Do the charges −1, −1.05 and 1.1 bind at masses 1, 1 and 4?

In the 3D continuum (ħ = 1), three particles with masses 1, 1 and 4 and charges −1, −1.05 and 1.1 have
H = p₁²/2 + p₂²/2 + p₃²/8 + 1.05/r₁₂ − 1.1/r₁₃ − 1.155/r₂₃.
E is the bottom of the spectrum at zero total momentum, with no exchange symmetry imposed.

Final and intermediate bounds are rounded outwards (lower ones down, upper ones up), with their coefficients rounded in the safe direction, the masses around a fixed centre up and the limit on ε down. Percentages come from the printed numbers.

1. The threshold. The atom 13 has reduced mass 0.8 and energy −0.484 and the atom 23 has reduced mass 0.8 and energy −0.53361, so binding means E < −0.53361. Far away, particle 1 feels −1/(20r), which guarantees some binding but not how much.

2. One exponential. Any state's mean energy bounds E from above. Put r₁₂ = x + y, r₁₃ = x + z, r₂₃ = y + z, with volume r₁₂r₁₃r₂₃ dx dy dz. For the weight exp(−αx − βy − γz), let Π = αβγ. In units of 1/Π³, the overlap (the integral of 1) is 2(α + β + γ)(αβ + αγ + βγ) − 4Π, and the integral of 1/r₁₂ is 2α²β² + (α + β + γ)Π. By parts, ψ = e^(−F) has ⟨p²⟩ = ⟨∇²F⟩/2. Between two exponentials with exponents a, b and a′, b′ at a particle, its p² gives (a + b)(a′ + b′) − (ab′ + a′b)(1 − cos θ), with θ the angle there, and the integral of 1 − cos θ₁ is 4α²(β + γ). Take ψ = exp(−r₁₃/2 − 9r₂₃/2).
ψ² has (α, β, γ) = (1, 9, 10), Π = 90 and overlap 2·20·109 − 4·90 = 4000. 1/r₁₂ gives 2·9² + 1800 = 1962, 1/r₁₃ gives 2·10² + 1800 = 2000 and 1/r₂₃ gives 2·90² + 1800 = 18000.
Then p₁² gives (1/2)·2000 = 1000, p₂² gives (9/2)·18000 = 81000 and p₃² gives (1/2)·2000 + (9/2)·18000 = 82000. The kinetic energy is (1/2)·1000 + (1/2)·81000 + (1/8)·82000 = 51250 and the net attraction is −1.05·1962 + 1.1·2000 + 1.155·18000 = 20929.9.
Multiplying the exponents by λ gives ⟨H⟩ ≤ 12.8125λ² − 5.23247λ. At λ ≈ 0.2042, E ≤ −5.23247²/(4·12.8125) ≤ −0.53421. That is 0.11% below −0.53361.

3. Two exponentials. Take ψ = φ + 0.8χ, with φ = exp(r₁₂ − 7r₁₃ − 4r₂₃) and χ = exp(−2r₁₃ − 7r₂₃).
φ² has (α, β, γ) = (12, 6, 22), Π = 1584 and overlap 2·40·468 − 4·1584 = 31104. 1/r₁₂ gives 2·72² + 63360 = 73728, 1/r₁₃ gives 2·264² + 63360 = 202752 and 1/r₂₃ gives 2·132² + 63360 = 98208.
Then p₁² gives −73728 + 7·202752 = 1345536, p₂² gives −73728 + 4·98208 = 319104 and p₃² gives 7·202752 + 4·98208 = 1812096. The kinetic energy is (1/2)·1345536 + (1/2)·319104 + (1/8)·1812096 = 1058832 and the net attraction is −1.05·73728 + 1.1·202752 + 1.155·98208 = 259043.04.
φχ has (α, β, γ) = (8, 10, 20), Π = 1600 and overlap 2·38·440 − 4·1600 = 27040. 1/r₁₂ gives 2·80² + 60800 = 73600, 1/r₁₃ gives 2·160² + 60800 = 112000 and 1/r₂₃ gives 2·200² + 60800 = 140800. The three 1 − cos θ give 7680, 11200 and 28800.
Then p₁² gives 12·27040 + 2·7680 = 339840, p₂² gives 21·27040 + 7·11200 = 646240 and p₃² gives 99·27040 − 57·28800 = 1035360. The kinetic energy is (1/2)·339840 + (1/2)·646240 + (1/8)·1035360 = 622460 and the net attraction is −1.05·73600 + 1.1·112000 + 1.155·140800 = 208544.
χ² has (α, β, γ) = (4, 14, 18), Π = 1008 and overlap 2·36·380 − 4·1008 = 23328. 1/r₁₂ gives 2·56² + 36288 = 42560, 1/r₁₃ gives 2·72² + 36288 = 46656 and 1/r₂₃ gives 2·252² + 36288 = 163296.
Then p₁² gives 2·46656 = 93312, p₂² gives 7·163296 = 1143072 and p₃² gives 2·46656 + 7·163296 = 1236384. The kinetic energy is (1/2)·93312 + (1/2)·1143072 + (1/8)·1236384 = 772740 and the net attraction is −1.05·42560 + 1.1·46656 + 1.155·163296 = 195240.48.
Relative to φ², the other two have the weights 1.6·(99/100)³ = 1.5524784 and 0.64·(11/7)³ ≈ 2.48349854. The sums are about 131018.07 for the norm, 3944286.4 for the kinetic energy and 1067682.5 for the attraction.
Multiplying the exponents by λ gives ⟨H⟩ ≤ 30.1050λ² − 8.14912λ. At λ ≈ 0.1353, E ≤ −8.14912²/(4·30.1050) ≤ −0.55147.

4. Bazley's lower bound. Since p₃² = (p₁ + p₂)² = −0.21p₁² + 21p₂²/121 + (100/121)(1.21p₁ + p₂)², the kinetic energy is at least that of masses 1.06 and 0.959 around a fixed centre. Without 1.05/r₁₂ the ground state is exp(−1.166r₁₃ − 1.107645r₂₃), at −0.6413 − 0.6396649875 = −1.2809649875, and the next level is 0.479748740625 higher. The bare ground state has ⟨r₁₂⟩ = 3/2.332 + 3/2.21529 − (3·1.166² + 7·1.166·1.107645 + 3·1.107645²)/(2·2.273645³) ≤ 1.926, so by Cauchy–Schwarz 1.05/r₁₂ is at least 1.05/1.926 times its projector. That lifts this one state and leaves the next level where it is.
E ≥ −1.2809649875 + min(1.05/1.926, 0.479748740625) ≥ −0.80122.

Result: −0.80122 ≤ E ≤ −0.55147. The system is bound by at least 0.55147 − 0.53361 = 0.01786, or about 3.3% of the atom's binding energy. A large basis gives −0.55760 (uncertified), so the proof finds about 74% of the binding.
Step 3's state has ⟨1/r₁₂⟩ ≤ 0.304, ⟨1/r₁₃⟩ ≈ 0.509 and ⟨1/r₂₃⟩ ≈ 0.746. So it stays below −0.53361 while the coefficient of 1/r₁₂ is under 1.05 + 0.01786/0.304 ≥ 1.108.

Second case. Three particles with masses 1, 1 and 4 and charges −1, −1 and 1.2 have
H = p₁²/2 + p₂²/2 + p₃²/8 + 1/r₁₂ − 1.2/r₁₃ − 1.2/r₂₃.

1. The threshold. The atom 13 has reduced mass 0.8 and energy −0.576, so binding means E < −0.576. Far away, particle 2 feels −1/(5r), which guarantees some binding but not how much.

2. One exponential. Take ψ = exp(r₁₂/2 − 3r₁₃ − 3r₂₃).
ψ² has (α, β, γ) = (5, 5, 12), Π = 300 and overlap 2·22·145 − 4·300 = 5180. 1/r₁₂ gives 2·25² + 6600 = 7850, 1/r₁₃ gives 2·60² + 6600 = 13800 and 1/r₂₃ gives 2·60² + 6600 = 13800.
Then p₁² gives −(1/2)·7850 + 3·13800 = 37475, p₂² gives −(1/2)·7850 + 3·13800 = 37475 and p₃² gives 3·13800 + 3·13800 = 82800. The kinetic energy is (1/2)·37475 + (1/2)·37475 + (1/8)·82800 = 47825 and the net attraction is −7850 + 1.2·13800 + 1.2·13800 = 25270.
Multiplying the exponents by λ gives ⟨H⟩ ≤ 9.23263λ² − 4.87837λ. At λ ≈ 0.2642, E ≤ −4.87837²/(4·9.23263) ≤ −0.64441. That is 11.9% below −0.576.

3. Two exponentials. Take ψ = φ + χ, with φ = exp(r₁₂ − 10r₁₃ − 5r₂₃) and χ = exp(r₁₂ − 5r₁₃ − 10r₂₃).
φ² has (α, β, γ) = (18, 8, 30), Π = 4320 and overlap 2·56·924 − 4·4320 = 86208. 1/r₁₂ gives 2·144² + 241920 = 283392, 1/r₁₃ gives 2·540² + 241920 = 825120 and 1/r₂₃ gives 2·240² + 241920 = 357120.
Then p₁² gives −283392 + 10·825120 = 7967808, p₂² gives −283392 + 5·357120 = 1502208 and p₃² gives 10·825120 + 5·357120 = 10036800. The kinetic energy is (1/2)·7967808 + (1/2)·1502208 + (1/8)·10036800 = 5989608 and the net attraction is −283392 + 1.2·825120 + 1.2·357120 = 1135296.
φχ has (α, β, γ) = (13, 13, 30), Π = 5070 and overlap 2·56·949 − 4·5070 = 86008. 1/r₁₂ gives 2·169² + 283920 = 341042, 1/r₁₃ gives 2·390² + 283920 = 588120 and 1/r₂₃ gives 2·390² + 283920 = 588120. The three 1 − cos θ give 29068, 29068 and 93600.
Then p₁² gives 36·86008 + 15·29068 = 3532308, p₂² gives 36·86008 + 15·29068 = 3532308 and p₃² gives 225·86008 − 125·93600 = 7651800. The kinetic energy is (1/2)·3532308 + (1/2)·3532308 + (1/8)·7651800 = 4488783 and the net attraction is −341042 + 1.2·588120 + 1.2·588120 = 1070446.
χ² mirrors φ², so φχ counts with the relative weight (144/169)³ ≈ 0.61862485. The sums are about 139414.7 for the norm, 8766481 for the kinetic energy and 1797500 for the attraction.
Multiplying the exponents by λ gives ⟨H⟩ ≤ 62.8807λ² − 12.8931λ. At λ ≈ 0.1025, E ≤ −12.8931²/(4·62.8807) ≤ −0.66090.

4. Bazley's lower bound. Dropping p₃²/8 leaves the masses 1 and 1 around a fixed centre. Without 1/r₁₂ the ground state is exp(−1.2r₁₃ − 1.2r₂₃), at −0.72 − 0.72 = −1.44, and the next level is 0.54 higher. The bare ground state has ⟨r₁₂⟩ = 35/(16·1.2) = 175/96, so by Cauchy–Schwarz 1/r₁₂ is at least 1/(175/96) times its projector.
E ≥ −1.44 + min(1/(175/96), 0.54) = −0.9.

Result: −0.9 ≤ E ≤ −0.66090. The system is bound by at least 0.66090 − 0.576 = 0.0849, or about 14.7% of the atom's binding energy. A large basis gives −0.66788 (uncertified), so the proof finds about 92% of the binding.
Step 3's state has ⟨1/r₁₂⟩ ≤ 0.364, ⟨1/r₁₃⟩ ≈ 0.702 and ⟨1/r₂₃⟩ ≈ 0.702. So it stays below −0.576 while the coefficient of 1/r₁₂ is under 1 + 0.0849/0.364 ≥ 1.23. Its symmetry also makes ⟨H⟩ the same for the inverse masses 1 ± ε, whose threshold is −0.72/(5/4 − ε). Since 5/4 − 0.72/0.66090 > 0.16, those bind for all ε ≤ 0.16.